The saturation field of the spin-1 XXZ bond-alternating chain with biquadratic exchange

Each cell n ∈ ℤ has spins aₙ and bₙ of length 1 (ħ = 1), and

H = H₀ − h Sᶻ_total, with H₀ = Σₙ [aˣₙbˣₙ + aʸₙbʸₙ + 3 aᶻₙbᶻₙ − (bˣₙaˣₙ₊₁ + bʸₙaʸₙ₊₁) − 3 bᶻₙaᶻₙ₊₁ − (aₙ·bₙ)²].

Bracket h_sat, the least h at which the polarized state is a ground state.

Bounds and percentage ranges are rounded outwards (lower ends down, upper ends up). Excesses come from the printed numbers.

The polarized state has ⟨H₀⟩ = 3 × 1 − 3 × 1 − 1 = −1 per cell. A magnon (one spin lowered by a step) of momentum k costs an eigenvalue of h + T, where the Hermitian matrix T has

T_aa = 0, T_bb = 0, T_ab = 1 − e^(−ik).

With u = cos k, det(h + T) = h² + 2u − 2. This is h² at k = 0 and (h − 2)(h + 2) at k = π. Over all k, the largest root in h occurs at k = π. Below it a magnon lowers the energy, so h_sat ≥ h₁ = 2, where det(h + T) = 2(u + 1).

N magnons that change H₀ by E prove h_sat ≥ −E/N. A site named twice is lowered twice. On Bloch sums of the magnon pairs a₁a₁, a₁b₁, b₁b₁ and b₁a₂ with momentum 0, H₀ changes by [[−1, 2, −1, −1], [2, 2, 2, 0], [−1, 2, −1, −1], [−1, 0, −1, −3]], with lowest level at most −4.5311, so h_sat ≥ 2.2655, above h₁. Each row below limits the span from the first magnon to the last, in sites ordered a₁, b₁, a₂, …, which cramps the larger N.

N | greatest span | states | momentum | mean span | h_sat ≥ | above h₁?
2 | 48 | 98 | 0 | 0.8 | 2.5089 | yes
3 | 24 | 648 | π | 1.3 | 3.0619 | yes
4 | 12 | 860 | 0 | 1.2 | 3.8058 | yes
5 | 8 | 756 | π | 4.9 | 3.4135 | yes
6 | 6 | 432 | 0 | 4.0 | 3.3948 | yes

The four magnons favour b₁b₁a₂a₂ (86%), a₁b₁a₂a₂ (5.1%) and b₁b₁a₂b₂ (5.1%), with the rest spread over other configurations. A matrix-product state of bond dimension 16 has ⟨H₀⟩ ≤ −8.62471 and ⟨Sᶻ⟩ ≥ −0.00001 per cell, which gives h_sat ≥ (−1 + 8.62471)/(2 + 0.00001) ≥ 3.8123.

From above, H is the sum of the translates of

K = aˣ₁bˣ₁ + aʸ₁bʸ₁ + 3 aᶻ₁bᶻ₁ − (bˣ₁aˣ₂ + bʸ₁aʸ₂) − 3 bᶻ₁aᶻ₂ − (a₁·b₁)² − h[(1/2) (aᶻ₁ + aᶻ₂) + bᶻ₁],

whose polarized state lies below all its states with 1, 2, 3 and 4 magnons beyond h ≈ 6.325, 7.537, 3.637 and 2.809 respectively (no larger number needs more than the highest of these), so h_sat ≤ 7.537. Longer runs of sites, and added terms that cancel between translates, give these upper bounds:

best cluster tried of each length | equal shares | best terms added | excess over 3.8123 | time
a₁b₁a₂ | 7.537 | 3.934 | 3.2% | 0.09 s
a₁…b₂ | 3.923 | 3.922 | 2.9% | 0.1 s
a₁…a₃ | 5.775 | 3.846 | 0.88% | 0.4 s
b₁…a₄ | 5.875 | 3.845 | 0.86% | 2 s

So 3.8123 ≤ h_sat ≤ 3.845, which exceeds h₁ by 90.6 to 92.3%. The lower bound comes from the matrix-product state, and the upper from the row b₁…a₄, by separate certificates that are not printed.

With coupling g on (aₙ·bₙ)², and 2, 3 and 4 magnons kept within spans of only 32, 16 and 10 sites, which can understate or hide their binding:

g | h₁ | reached at | from 2 to 4 magnons | best upper bound on b₁…a₄
−0.25 | 2 | k = π | 3.2207 (N = 4) | 3.2215
−0.5 | 2 | k = π | 3.3996 (N = 4) | 3.4054
−1.5 | 2 | k = π | 4.2777 (N = 4) | 4.3869
−2 | 2 | k = π | 4.8115 (N = 4) | 5.0100
−3 | 2 | k = π | 6.0257 (N = 4) | 6.3816